Casimir bounds for a Heisenberg magnet on a graph of five sites and seven bonds

Site i has spin sᵢ and spin vector Sᵢ (ħ = 1). Enclose the lowest eigenvalue E₀ of
  (a) H = −S₁·S₂ − S₁·S₃ + S₁·S₄ − S₂·S₃ + S₂·S₄ + S₃·S₄ + 2S₄·S₅, with all spins 1/2
  (b) H = S₁·S₂ + 2S₁·S₃ + 2S₁·S₄ + S₂·S₃ + 2S₂·S₄ + 3S₃·S₄ + 3S₄·S₅, with all spins 3/2

(a) Giving each term its own lowest eigenvalue, E₀ ≥ −9/2. Larger blocks can do better, and the addition of angular momenta solves some of them.

If the spins of two groups of sites add up to p ≥ q, the scalar product of their spin vectors is at least −q(p + 1). Allowing stars (a site with some of its neighbours), write H as the sum of the left sides in
  −S₁·S₂ ≥ −1/4
  −S₁·S₃ ≥ −1/4
  −S₂·S₃ ≥ −1/4
  S₄·S₅ ≥ −(1/2)·(3/2) = −3/4
  S₄·(S₁ + S₂ + S₃ + S₅) ≥ −(1/2)·3 = −3/2
The shared terms add up: 1 + 1 = 2 for S₄·S₅. So E₀ ≥ −3. Allowing fully connected groups gains nothing. Allowing bipartite blocks (two groups with every bond between them) gains nothing.

For an upper bound, take the state with
  S₄ and S₁ + S₂ + S₃ + S₅ (spin 2) coupled to spin 3/2 up, with scalar product −3/2 and ⟨S₁ᶻ⟩ = ⟨S₂ᶻ⟩ = ⟨S₃ᶻ⟩ = ⟨S₅ᶻ⟩ = 9/20, ⟨S₄ᶻ⟩ = −3/10
In a group of sites at its largest spin p, Sᵢ acts as sᵢ/p times the group's spin, and an inner bond gives sᵢsⱼ. The moments follow from a rule: if spins p and q are coupled to total spin S with Sᶻ = S, the first has the mean z component [S(S+1) + p(p+1) − q(q+1)]/(2S + 2). This gives ⟨H⟩ = −1/4 − 1/4 − 3/8 − 1/4 − 3/8 − 3/8 + 2·(−3/8) = −21/8 = −2.625.

Hence −3 ≤ E₀ ≤ −2.625, a gap of 14% of the trial energy's depth below the spectrum's mean (at 0). Numerically (uncertified) E₀ ≈ −2.7247, so the lower bound has 73% of the slack.

(b) Term by term, E₀ ≥ −105/2.

Allowing stars, write H as the sum of the left sides in
  S₄·S₅ ≥ −(3/2)·(5/2) = −15/4
  S₁·(S₂ + S₃) ≥ −(3/2)·4 = −6
  S₃·(S₁ + S₂ + S₄) ≥ −(3/2)·(11/2) = −33/4
  2S₄·(S₁ + S₂ + S₃ + S₅) ≥ −2·(3/2)·7 = −21
Here 1 + 2 = 3 for S₄·S₅, S₃·S₄; 1 + 1 = 2 for S₁·S₃. So E₀ ≥ −39.

Over all pairs of a group with total spin S, Σ Sᵢ·Sⱼ = [S(S+1) − Σ sᵢ(sᵢ+1)]/2. Allowing fully connected groups, write H as the sum of the left sides in
  2S₄·S₅ ≥ −2·(3/2)·(5/2) = −15/2
  S₄·(S₂ + S₃ + S₅) ≥ −33/4
  S₁·S₂ + S₁·S₃ + S₁·S₄ + S₂·S₃ + S₂·S₄ + S₃·S₄ ≥ (0 − 4·(15/4))/2 = −15/2
  S₁·S₃ + S₁·S₄ + S₃·S₄ ≥ (3/4 − 3·(15/4))/2 = −21/4
Here 2 + 1 = 3 for S₄·S₅; 1 + 1 = 2 for S₂·S₄, S₁·S₃, S₁·S₄; 1 + 1 + 1 = 3 for S₃·S₄. So E₀ ≥ −57/2 = −28.5. Allowing bipartite blocks gains nothing.

For an upper bound, take the state with
  S₂ + S₃ + S₅ (spin 9/2) and S₁ + S₄ (spin 3) coupled to spin 3/2 up, with scalar product −33/2 and ⟨S₁ᶻ⟩ = ⟨S₄ᶻ⟩ = −9/10, ⟨S₂ᶻ⟩ = ⟨S₃ᶻ⟩ = ⟨S₅ᶻ⟩ = 11/10
This gives ⟨H⟩ = −11/4 + 2·(−11/4) + 2·(9/4) + 9/4 + 2·(−11/4) + 3·(−11/4) + 3·(−11/4) = −47/2 = −23.5.

Hence −28.5 ≤ E₀ ≤ −23.5, a gap of 21% of the trial energy's depth below the spectrum's mean (at 0). Numerically E₀ ≈ −24.3278, so the lower bound has 83% of the slack.